Two electrons and a repulsive charge in a hard sphere of radius 0.25

In atomic units two electrons have H = −½∇₁² − ½∇₂² + 2/r₁ + 2/r₂ + 1/r₁₂, in the continuum ball r < 0.25, with ψ = 0 at its wall. Enclose E, the lowest ³S level.

Bounds are rounded outwards (lower ones, floors and orbital energies down, and upper ones and Ritz values up). Gaps and differences come from the printed numbers.

Inside the ball 1/r₁₂ ≥ 2, which leaves independent electrons. Their orbitals, bounded by local energies and named as in hydrogen, put floors under the first levels. The last column is an estimate from above, from the largest basis below.
level | orbitals | their energies | floor | Ritz value
1 | 1s 2s | 98.0, 340.5 | 440.5 | 444.5
2 | 2p 3p | 176.2, 496.1 | 674.3 | 678.8
3 | 1s 3s | 98.0, 738.5 | 838.5 | 843.3
4 | 3d 4d | 278.7, 678.0 | 958.7 | 963.0
Given a floor ρ under level 2, Temple's inequality is E ≥ ⟨H⟩ − variance/(ρ − ⟨H⟩) for ⟨H⟩ < ρ. Lehmann's method optimizes it, and can use any later floor that exceeds the previous level's Ritz value, as at levels 2, 3 and 4.

Let x₁, x₂ and x₁₂ be the distances in units of the radius. Trial functions are (1 − x₁)(1 − x₂) times a polynomial Q in them.
Q = x₁ − x₂ has, in the unit ball, ⟨−½∇₁²⟩ = 13, ⟨1/x₁⟩ = 3 and ⟨1/x₁₂⟩ = 49/33. In H these count 32, 16 and 4 times, for both electrons. So ⟨H⟩ ≈ 416.00 + 48.00 + 5.94, and E ≤ 470.0. With variance 59390, Temple subtracts 59390/204.4: E ≥ 179, which is weaker than level 1's floor.
Q = (x₁ − x₂) + (x₁² − x₂²) − (x₁x₁₂ − x₂x₁₂) has ⟨−½∇₁²⟩ = 62517/4793, ⟨1/x₁⟩ = 13307/4793 and ⟨1/x₁₂⟩ = 7595/4793. So ⟨H⟩ ≈ 417.39 + 44.42 + 6.34, and E ≤ 468.2. With variance 44640, Temple subtracts 44640/206.2: E ≥ 251, which is weaker than level 1's floor.
Q = −2(x₁ − x₂) + 12(x₁² − x₂²) − 9(x₁³ − x₂³) + 4(x₁²x₂ − x₁x₂²) has ⟨−½∇₁²⟩ = 131576/10639, ⟨1/x₁⟩ = 28718/10639 and ⟨1/x₁₂⟩ = 205768/138307. So ⟨H⟩ ≈ 395.75 + 43.19 + 5.95, and E ≤ 444.9. With variance 2560, Temple subtracts 2560/229.4: E ≥ 433.7, which is weaker than level 1's floor.

All Q up to a given degree, with gaps relative to ⟨1/r₁₂⟩ ≈ 5.92:
degree | functions | level whose floor is used | Lehmann lower | Ritz upper | relative gap | seconds, given the integrals
1 | 1 | 2 | 179 | 470 | 49 | 0.005
2 | 3 | 2 | 290 | 467 | 30 | 0.008
3 | 7 | 2 | 440.8 | 444.87 | 0.69 | 0.01
4 | 13 | 4 | 443.4 | 444.78 | 0.23 | 0.01
5 | 22 | 4 | 444.472 | 444.4912 | 0.0032 | 0.01
7 | 50 | 4 | 444.488889 | 444.4889757 | 1.5e-5 | 0.02
9 | 95 | 4 | 444.48896942 | 444.488969652 | 3.9e-8 | 0.02
11 | 161 | 2 | 444.4889696388 | 444.4889696421 | 5.6e-10 | 0.04
The first of these printed bounds to beat the floor 440.5 is at degree 3.

At degree 5, keeping only some powers of x₁₂, with the best Ritz value standing for E:
powers | functions | Lehmann | Ritz | E − Lehmann | Ritz − E
0 only | 9 | 444.441 | 444.504 | 0.048 | 0.015
0, 2, 4 | 14 | 444.469 | 444.4922 | 0.020 | 0.0032
0, 1 | 15 | 444.471 | 444.4913 | 0.018 | 0.0023

The best function's kinetic energy is 395.5, and the central charge contributes 43.10 (uncertified). As the radius varies:
radius | lower | upper
0.15 | 1179.929 | 1179.930
0.2 | 679.154 | 679.155
0.25 | 444.488 | 444.489
0.3 | 315.462 | 315.463